Combining N-representability conditions on a budget: 8 electrons in 6 orbitals of isodiazene with the three bonds at N1 each 32° out of plane

Isodiazene (H₂N₂, SMILES [NH2+]=[N-], with its heavy atoms numbered from the left), with the three bonds at N1 each 32° out of plane. Its heavy atoms lie in the xy plane. Bond lengths in Å: N1–N2 1.19; N1–H4 1.06. We keep 8 electrons in 6 localized RHF/cc-pVDZ orbitals, and freeze the other 8. Filled in the mean field: 1 = σ(N1–H4), 2 = sp(N2), 3 = sp(N1), 4 = pz(N2). Empty: 5 = π*(N1–N2), 6 = σ*(N1–H4).

H = Σ h_pq E_pq + ½ Σ (pq|rs)(E_pq E_rs − δ_qr E_ps), where E_pq = a_p†a_q + b_p†b_q, and a and b annihilate up and down electrons. Our bounds are for this finite model, defined by these rounded integrals, with h_pq = h_qp, (pq|rs) = (qp|rs) = (rs|pq) and all others zero. Repulsion integrals under 10 were replaced by their mean field. All energies are in millihartree.
h11 = −3791, h22 = −3868, h33 = −3715, h44 = −3686, h55 = −3649, h66 = −2813, h12 = 20, h13 = −57, h14 = 155, h15 = 58, h16 = −427, h23 = 30, h24 = 25, h25 = 33, h26 = −30, h35 = −111, h36 = −99, h46 = −51, h56 = 15
(11|11) = 715, (11|22) = 305, (11|33) = 509, (11|44) = 354, (11|55) = 392, (11|66) = 645, (22|22) = 751, (22|33) = 325, (22|44) = 632, (22|55) = 618, (22|66) = 287, (33|33) = 682, (33|44) = 368, (33|55) = 442, (33|66) = 488, (44|44) = 674, (44|55) = 594, (44|66) = 330, (55|55) = 654, (55|66) = 366, (66|66) = 637
(13|13) = 42, (15|15) = 24, (16|16) = 165, (24|24) = 103, (25|25) = 99, (35|35) = 86, (36|36) = 35, (45|45) = 29, (46|46) = 10, (56|56) = 11
(11|12) = −15, (11|13) = 53, (11|15) = 60, (11|16) = 37, (11|24) = −13, (11|25) = −17, (11|26) = −11, (11|35) = −45, (11|36) = 40, (11|46) = −27, (22|13) = −31, (22|15) = −52, (22|16) = 32, (22|26) = 24, (22|35) = 100, (22|46) = 44, (33|13) = 20, (33|14) = −13, (33|15) = 22, (33|16) = 139, (33|35) = −119, (33|36) = 18, (33|46) = −11, (33|56) = 21, (44|13) = −30, (44|14) = −16, (44|15) = −43, (44|16) = 41, (44|26) = 14, (44|35) = 81, (44|46) = 39, (55|13) = −29, (55|14) = −13, (55|15) = −41, (55|16) = 64, (55|26) = 13, (55|35) = 66, (55|46) = 28, (66|12) = −11, (66|13) = 41, (66|15) = 53, (66|24) = −10, (66|25) = −14, (66|35) = −52, (66|36) = 32, (66|46) = −30
(12|25) = −14, (13|35) = −15, (13|36) = 34, (14|16) = −16, (15|35) = −25, (15|46) = −10, (16|35) = −38, (16|36) = 12, (16|56) = 27, (23|25) = 28, (24|26) = 15, (34|45) = 10, (35|46) = 15

What is the best lower bound on the energy E of the lowest singlet that we can find, if the conditions that we add to P, Q and G may cost 1200 in all? The variational 2-RDM (two-electron reduced density matrix) lower bound, or bootstrap, is a semidefinite program. Its unknowns are the one- and two-body moments (expectation values), and it minimizes ⟨H⟩ under conditions that the true state meets. The moments that it finds, the minimizer, need not be those of any state. They can be taken real, and averaged over spin rotations. We start with the sum rules ⟨N⟩ = 8, ⟨E_pq N⟩ = 8⟨E_pq⟩ and ⟨S²⟩ = 0, and with ⟨O†O⟩ ≥ 0 for every O that removes two electrons (the P condition), adds two (Q) or moves one (G).

For orbital 1, say, α1 = a1†a1, β1 = b1†b1, α1′ = 1 − α1, n1 = E11, m1 = 2 − n1, S1 is its spin, and z1 and s1 project on zero and single occupation. A configuration lists the number of electrons in each orbital. The upper bound comes from a trial state, here the lowest singlet eigenvector, at −17657.218. Its main configurations, with their weights rounded down, are 222200 95.9%, 022202 0.95%, 222020 0.88%, 202220 0.83%, 220220 0.39%, 121211 0.15%. Numbers are computed in floating point unless they are called proved. Proved bounds are rounded outwards. Unproved energies and gains can be off by 1 in their last digit, as we round them so that they add up. Working uses the printed numbers, an expectation value given without working uses the unrounded moments, and a 0 may be a small number rounded.

P, Q and G give −17660.167, which leaves a gap of 2.949. We show a few of the moments, rounded, in units of 10⁻⁴. We mostly pick ones that differ a lot from the trial state's, or that a test below depends on.
moment | meaning | trial state | minimizer
m4 | holes in pz(N2) | 235 | 333
z3 | sp(N1) empty | 44 | 63
m3n6 | holes in sp(N1) times electrons in σ*(N1–H4) | 45 | 176
n5n6 | electrons in π*(N1–N2) times electrons in σ*(N1–H4) | 59 | 334
S3·S6 | spin correlation of sp(N1) and σ*(N1–H4) | 0 | 22
E53² | a pair from sp(N1) to π*(N1–N2) | −1250 | −1433
E61² | a pair from σ(N1–H4) to σ*(N1–H4) | −1959 | −2018
Against the trial state, the minimizer changes the terms of H that move no electrons by +4.48. Among the others, it saves most on moving a pair from sp(N1) to π*(N1–N2) (−1.57), then a pair from σ(N1–H4) to σ*(N1–H4) (−0.98), then an electron from sp(N1) to π*(N1–N2) (−0.85).
With K = n5 + n6 electrons excited, ⟨K(K − 1)⟩/⟨K⟩ would be 1 for double excitations alone. It is 1.02 in the trial state and 1.47 in the minimizer, whose excitations come in larger bunches.

Erdahl's T1 condition is ⟨O†O + OO†⟩ ≥ 0 for any sum O of products of three annihilators. The three-body terms cancel. T2 is like T1, but for products of a creator followed by two annihilators. The negative eigenvalues of the whole T1 matrix, over spin orbitals, add up to −366 in those units, with most weight on products of the orbitals 136 (22%), 455 (21%), 355 (10%) and 166 (7%). Those of T2 add up to −3342, led by 5†16 (7%), 3†45 (4%), 4†16 (3%) and 4†36 (3%).

To find the numbered tests, we scan thousands of simple inequalities at the minimizer, and pick a few that it breaks, favouring short ones with a large estimated gain.

(1) This tests the amplitude for moving an electron from π*(N1–N2) to σ*(N1–H4) with the T1 operators u = a1b3a6, v = a1a3b6 and w = a1b3a5, writing (u,v) for ⟨u†v + vu†⟩.
(u,u) = ⟨α1β3α6 + α1′β3′α6′⟩ = ⟨α6 + α1′β3′ − α1′α6 − β3′α6⟩ = 159 + 20 − 123 − 51 = 5
(v,v) = ⟨α1α3β6 + α1′α3′β6′⟩ = ⟨β6 + α1′α3′ − α1′β6 − α3′β6⟩ = 159 + 18 − 120 − 51 = 6
(w,w) = ⟨α1β3α5 + α1′β3′α5′⟩ = ⟨α5 + α1′β3′ − α1′α5 − β3′α5⟩ = 328 + 20 − 71 − 68 = 209
(u,v) = ⟨−a3†b6†b3a6⟩ = 14
(u,w) = ⟨a6†a5 − a6†a5α1′ − a6†a5β3′⟩ = −37 − (−3) − 4 = −38
(v,w) = ⟨−a3†b6†b3a5⟩ = 8
For O = 4u − 3v + w, (O,O) = 16(5) + 9(6) + 209 − 24(14) + 8(−38) − 6(8) = −345, which is impossible. The trial state gives 466.

(2) The spin of σ*(N1–H4) can couple to sp(N1) only while that holds one electron, and S3·S6 is −¾ in a singlet and ¼ in a triplet. So S3·S6 ≤ ¼ s3.
⟨¼ s3 − S3·S6⟩ = ¼(65) − 22 = −5.75, which is impossible. The trial state gives 11.6.

(3) This tests the amplitude for moving two electrons from σ(N1–H4) and sp(N1) to π*(N1–N2) with the T1 operators u = a1b3a6, v = a1a3b6 and w = a5b5a6.
(u,u) = ⟨α1β3α6 + α1′β3′α6′⟩ = ⟨α6 + α1′β3′ − α1′α6 − β3′α6⟩ = 159 + 20 − 123 − 51 = 5
(v,v) = ⟨α1α3β6 + α1′α3′β6′⟩ = ⟨β6 + α1′α3′ − α1′β6 − α3′β6⟩ = 159 + 18 − 120 − 51 = 6
(w,w) = ⟨α5β5α6 + α5′β5′α6′⟩ = ⟨1 − α5 − β5 − α6 + α5β5 + α5α6 + β5α6⟩ = 10000 − 328 − 328 − 159 + 266 + 73 + 94 = 9618
(u,v) = ⟨−a3†b6†b3a6⟩ = 14
(u,w) = ⟨a5†b5†b3a1⟩ = 297
(v,w) = 0
For O = 20u − 14v − w, (O,O) = 400(5) + 196(6) + 9618 − 560(14) − 40(297) + 28(0) = −6926, which is impossible. The trial state gives 11636. Mixing in 6926/18562 ≈ 37% of the trial state would repair it, so alone it can close at most that much of the gap.

Braces limit O to some orbitals. Three sets in braces give the orbitals for each of O's three factors. We can ask that a few orbitals have a positive reduced density matrix, with only the electron numbers and spins that the other orbitals can complete. Its higher moments are new unknowns, shared with any other condition on those orbitals.
A condition's cost is its number of Lagrange multipliers: one for an equation or inequality, and r(r + 1)/2 for each spin block with r rows, which makes 2034 for P, Q and G. Its least eigenvalue is that of its matrix at the current minimizer, in the moments' units, with a row for each distinct product of operators. Its gain is the rise in the bound when we add it and solve again. A density matrix has a row for each allowed state. Higher moments are chosen to make the least eigenvalue as large as possible, even where kept conditions share them.
These are the candidates, each tried on its own. Some come from the tests. The others are of types drawn at random, with any orbitals picked from many choices for a large estimated gain, at this minimizer or at the one with another candidate added.
condition | cost | least eigenvalue | gain
(a) (3) alone | 1 | – | 0.056
(b) density matrix of {3,6} | 15 | −3.0 | 0.029
(c) density matrix of {1,5,6} | 91 | −3.8 | 0.592
(d) density matrix of {2,3,6} | 91 | −1.1 | 0.062
(e) T1 on {1,3,4,6} | 220 | −23 | 0.418
(f) density matrices of {2,3,4}, {2,3,5} and {2,5,6} | 273 | −1.4 | 0.077
(g) density matrix of {1,3,5,6} | 507 | −3.5 | 2.265
(h) T1 on {1,6}{1,3,5,6}{3,4,5,6} | 510 | −34 | 1.066

Do the gains add? We try some pairs.
conditions | cost | sum of their gains | gain together
(a) and (b) | 16 | 0.085 | 0.056
(a) and (c) | 92 | 0.648 | 0.592
(a) and (d) | 92 | 0.118 | 0.084
(b) and (c) | 106 | 0.621 | 0.598
(b) and (h) | 525 | 1.095 | 1.066
(c) and (d) | 182 | 0.654 | 0.644
(c) and (e) | 311 | 1.010 | 0.809
(c) and (f) | 364 | 0.669 | 0.636
(d) and (f) | 364 | 0.139 | 0.187
(d) and (h) | 601 | 1.128 | 1.110
(e) and (f) | 493 | 0.495 | 0.528
(e) and (h) | 730 | 1.484 | 1.070
Of these pairs, (e) and (h) overlap most, by 0.414. (d) and (f) help each other most, by 0.048.

These are all the combinations that fit the budget and leave no room for another candidate.
conditions | cost | sum of their gains | gain together
(a), (b), (c), (d), (e), (f) and (g) | 1198 | 3.499 | 2.371
(a), (b), (c), (d), (e) and (h) | 928 | 2.223 | 1.257
(a), (b), (c), (d), (f) and (h) | 981 | 1.882 | 1.321
(a), (b), (c), (e), (f) and (h) | 1110 | 2.238 | 1.312
(a), (b), (c), (g) and (h) | 1124 | 4.008 | 2.409
(a), (b), (d), (e), (f) and (h) | 1110 | 1.708 | 1.227
(a), (b), (d), (g) and (h) | 1124 | 3.478 | 2.415
(a), (c), (d), (e), (f) and (h) | 1186 | 2.271 | 1.322
(a), (c), (d), (g) and (h) | 1200 | 4.041 | 2.415
(b), (c), (d), (e), (f) and (h) | 1200 | 2.244 | 1.322
We keep (a), (b), (d), (g) and (h). Adding up the separate gains would have chosen (a), (c), (d), (g) and (h), and lost 0.000.

The gap is now 0.534. What is still wrong with the minimizer?
moment | meaning | trial state | minimizer
m4 | holes in pz(N2) | 235 | 257
n5 | electrons in π*(N1–N2) | 538 | 563
n5n6 | electrons in π*(N1–N2) times electrons in σ*(N1–H4) | 59 | 80
E52² | a pair from sp(N2) to π*(N1–N2) | −1811 | −1837
E61² | a pair from σ(N1–H4) to σ*(N1–H4) | −1959 | −1977
Against the trial state, the minimizer changes the terms of H that move no electrons by +1.44. Among the others, it saves most on moving a pair from σ(N1–H4) to σ*(N1–H4) (−0.30), then a pair from sp(N2) to π*(N1–N2) (−0.25), then an electron from σ(N1–H4) to pz(N2) (−0.23).

The negative eigenvalues of T1 add up to −13, led by 166 (24%), 156 (18%), 356 (14%) and 355 (11%). Those of T2 add up to −356, led by 5†16 (6%), 4†16 (4%), 4†35 (4%) and 1†15 (3%).

T2′ extends T2 by letting each of its two squares add its own single annihilators, on any of the same orbitals, to O.
Leaving out each addition in turn would lose 0.000, 0.000, 0.006, 1.305 and 0.144. So the density matrix of {3,6}, for one, could now be dropped. For comparison, P, Q and G would leave 1.356 with all of T1 at a cost of 2695, or 0.028 with all of T2′ at a cost of 30201.

For the conditions that we kept, the Lagrange multipliers write H as a constant plus terms with nonnegative expectation values (a sum-of-squares certificate, too long to print). Rounding them and the trial state, checking in exact arithmetic and rounding the result outwards proves −17657.752 ≤ E ≤ −17657.217.
Evaluating the certificate in the trial state shows where the remaining gap is, rounded so as to add up: 0.028 in P, 0.125 in Q, 0.204 in G, 0.004 in the density matrix of {2,3,6}, 0.120 in the density matrix of {1,3,5,6} and 0.053 in T1 on {1,6}{1,3,5,6}{3,4,5,6}. The other conditions have under 0.001 each.